4-state Potts model on the zincblende lattice, with J₁, J₂ and J₂′

The infinite zincblende lattice has sites (0,0,0) of type A and (1,1,1) of type B, repeated with periods (2,2,0), (2,0,2) and (0,2,2), with metric R² = x² + y² + z². Each site has one of 4 colours s, and H = Σ J δ(sᵢ, sⱼ), counting each pair once, with couplings labelled by symmetry class.

class | R² | example | pairs per site
1 | 3 | (0,0,0) to (1,1,1), A–B | 2
2 | 8 | (0,0,0) to (2,2,0), A–A | 3
2′ | 8 | (−1,−1,1) to (1,1,1), B–B | 3

Bound the ground-state energy per site, E₀, for (J₁, J₂, J₂′) = (−5, −1, 3), (−2, 2, 1) and (4, 2, 1).

With spatial averages P = ⟨δ(sᵢ, sⱼ)⟩, the energy per site is E = 2J₁P₁ + 3J₂P₂ + 3J₂′P₂′. An inequality that holds in every state of a small cluster can be averaged over all the cluster's symmetry images. That makes it a linear constraint on these moments in any configuration, periodic or not. Below, a, b, c, … are the values on a cluster's sites, in order, and brackets give the classes of their pairs. Each step adds a constraint that the last optimum violates, and minimizes E again. The steps were picked from a wider search, with the final certificate known.

For (−5, −1, 3), E = −10P₁ − 3P₂ + 9P₂′. Term by term, E ≥ −13 at the moments (P₁, P₂, P₂′) = (1, 1, 0).
On the triangle a (0,0,0), b (−1,−1,1), c (1,1,1) [ab, ac in class 1; bc in 2′], weights −1, 1, 1 give ⟨Σ N²⟩ = 3 − 4P₁ + 2P₂′ ≥ 1, or L₁ = 1 − 2P₁ + P₂′ ≥ 0. Here N is the total weight of the sites of one colour, and 4 integers with a given sum have the least Σ N² when as equal as possible. It was −1 at the last optimum; now linear programming gives E ≥ −8 at (1/2, 1, 0).
On the tetrahedron a (−1,1,−1), b (0,0,0), c (−1,−1,1), d (1,1,1) [ab, bc, bd in 1; ac, ad, cd in 2′], weights 1, −1, 1, 1 give ⟨Σ N²⟩ = 4 − 6P₁ + 6P₂′ ≥ 1+1, or L₂ = 1 − 3P₁ + 3P₂′ ≥ 0. It was −1/2; now E ≥ −20/3 at (2/3, 1, 1/3).
On the centred tetrahedron a (1,−1,−1), b (−1,1,−1), c (0,0,0), d (−1,−1,1), e (1,1,1) [ac, bc, cd, ce in 1; ab, ad, ae, bd, be, de in 2′], weights 1, 1, −2, 1, 1 give ⟨Σ N²⟩ = 8 − 16P₁ + 12P₂′ ≥ 1+1, or L₃ = 3 − 8P₁ + 6P₂′ ≥ 0. It was −1/3; now E ≥ −13/2 at (1/2, 1, 1/6).
The certificate is E + 13/2 = 2L₂ + (1/2)L₃ + 3(1 − P₂), in which no term is negative. From above, a search of periodic cells suggests colour 1 at (1,1,1); colour 2 at (3,3,1); otherwise colour 3, with periods (4,0,0), (0,4,0), (0,0,4) (8-site cell). Per cell 8 of 16, 24 of 24 and 4 of 24 pairs are alike, which matches the optimum, so E₀ = −13/2.
Relative to the ordering energy (a uniformly random configuration’s energy minus this one’s), −1 + 13/2 = 11/2, the gap went 118%, 27%, 3.0%, 0, and dropping one constraint reopens it to 4.5% (L₂) or 3.0% (L₃). In this structure (1,1,1) and its periodic copies can each change at no cost, and no two share a term, so the residual entropy is at least (1/8) ln 2 per site.

For (−2, 2, 1), E = −4P₁ + 6P₂ + 3P₂′. With L₁ to L₃, E ≥ −3/2 at (3/4, 0, 1/2).
On the tetrahedron a (0,0,0), b (2,2,0), c (1,1,1), d (2,0,2) [ac, bc, cd in 1; ab, ad, bd in 2], weights 1, 1, −1, 1 give ⟨Σ N²⟩ = 4 − 6P₁ + 6P₂ ≥ 1+1, or L₄ = 1 − 3P₁ + 3P₂ ≥ 0. It was −5/4; now E ≥ −4/3 at (1/3, 0, 0).
On the centred tetrahedron a (0,0,0), b (2,2,0), c (1,1,1), d (2,0,2), e (0,2,2) [ac, bc, cd, ce in 1; ab, ad, ae, bd, be, de in 2], weights 1, 1, −1, 1, 1 give ⟨Σ N²⟩ = 5 − 8P₁ + 12P₂ ≥ 1+1+1, or L₅ = 1 − 4P₁ + 6P₂ ≥ 0. It was −1/3; now E ≥ −1 at (1/3, 1/18, 0).
The certificate is E + 1 = L₅ + 3P₂′. Take colour 1 at (0,0,0), (1,1,1); colour 2 at (2,2,0), (3,1,3); colour 3 at (2,0,2), (1,3,3); otherwise colour 4, with periods (4,0,0), (0,4,0), (0,0,4) (8-site cell). Per cell 4 of 16, 0 of 24 and 0 of 24 pairs are alike, and the moments are (1/4, 0, 0), so E₀ = −1.
Relative to the ordering energy, 5/4 + 1 = 9/4, the gap went 22%, 15%, 0, and dropping one constraint reopens it to 15% (L₅). The simpler choice of colour 1 where x − z ≡ 0 mod 3; colour 2 for 2; otherwise colour 3 (6-site cell) has moments (1/2, 1/6, 1/6), so the certificate's nonzero term is P₂′ = 1/6, and it lies 3·(1/6) = 1/2 above the lower bound.

For (4, 2, 1), E = 8P₁ + 6P₂ + 3P₂′. With L₁ to L₅, E ≥ 0 at (0, 0, 0).
On the sites of L₅, unit weights give ⟨Σ N²⟩ = 5 + 8P₁ + 12P₂ ≥ 4+1+1+1, or L₆ = −1 + 4P₁ + 6P₂ ≥ 0. It was −1; now E ≥ 1 at (0, 1/6, 0).
On the sites of L₃, unit weights give ⟨Σ N²⟩ = 5 + 8P₁ + 12P₂′ ≥ 4+1+1+1, or L₇ = −1 + 4P₁ + 6P₂′ ≥ 0. It was −1; now E ≥ 3/2 at (0, 1/6, 1/6).
The certificate is E − 3/2 = L₆ + (1/2)L₇ + 2P₁. Take colour 1 at (0,0,0), (1,5,1); colour 2 at (0,4,0), (1,1,1); colour 3 at (3,3,1), (0,2,2); otherwise colour 4, with periods (2,0,2), (2,4,−2), (−2,4,2) (8-site cell). Per cell 0 of 16, 4 of 24 and 4 of 24 pairs are alike, which matches the optimum, so E₀ = 3/2.
Relative to the ordering energy, 17/4 − 3/2 = 11/4, the gap went 55%, 18%, 0, and dropping one constraint reopens it to 36% (L₆) or 18% (L₇). For general couplings the multipliers are J₂/2 on L₆, J₂′/2 on L₇ and 2J₁ − 2J₂ − 2J₂′ on P₁. Varying J₂ alone, the proof holds for 0 ≤ J₂ ≤ 3. Below 0 the structure is beaten by colour 1 where 2x + z ≡ 1 mod 6; colour 2 for 5; colour 3 for 3; otherwise colour 4 (6-site cell), with moments (0, 1, 1/6). Above 3 it is beaten by colour 1 at (0,0,0), (1,1,1); colour 2 at (2,2,0), (3,1,3); colour 3 at (2,0,2), (1,3,3); otherwise colour 4, with periods (4,0,0), (0,4,0), (0,0,4) (8-site cell), with moments (1/4, 0, 0).

The searches whose results were kept took 0.3 s.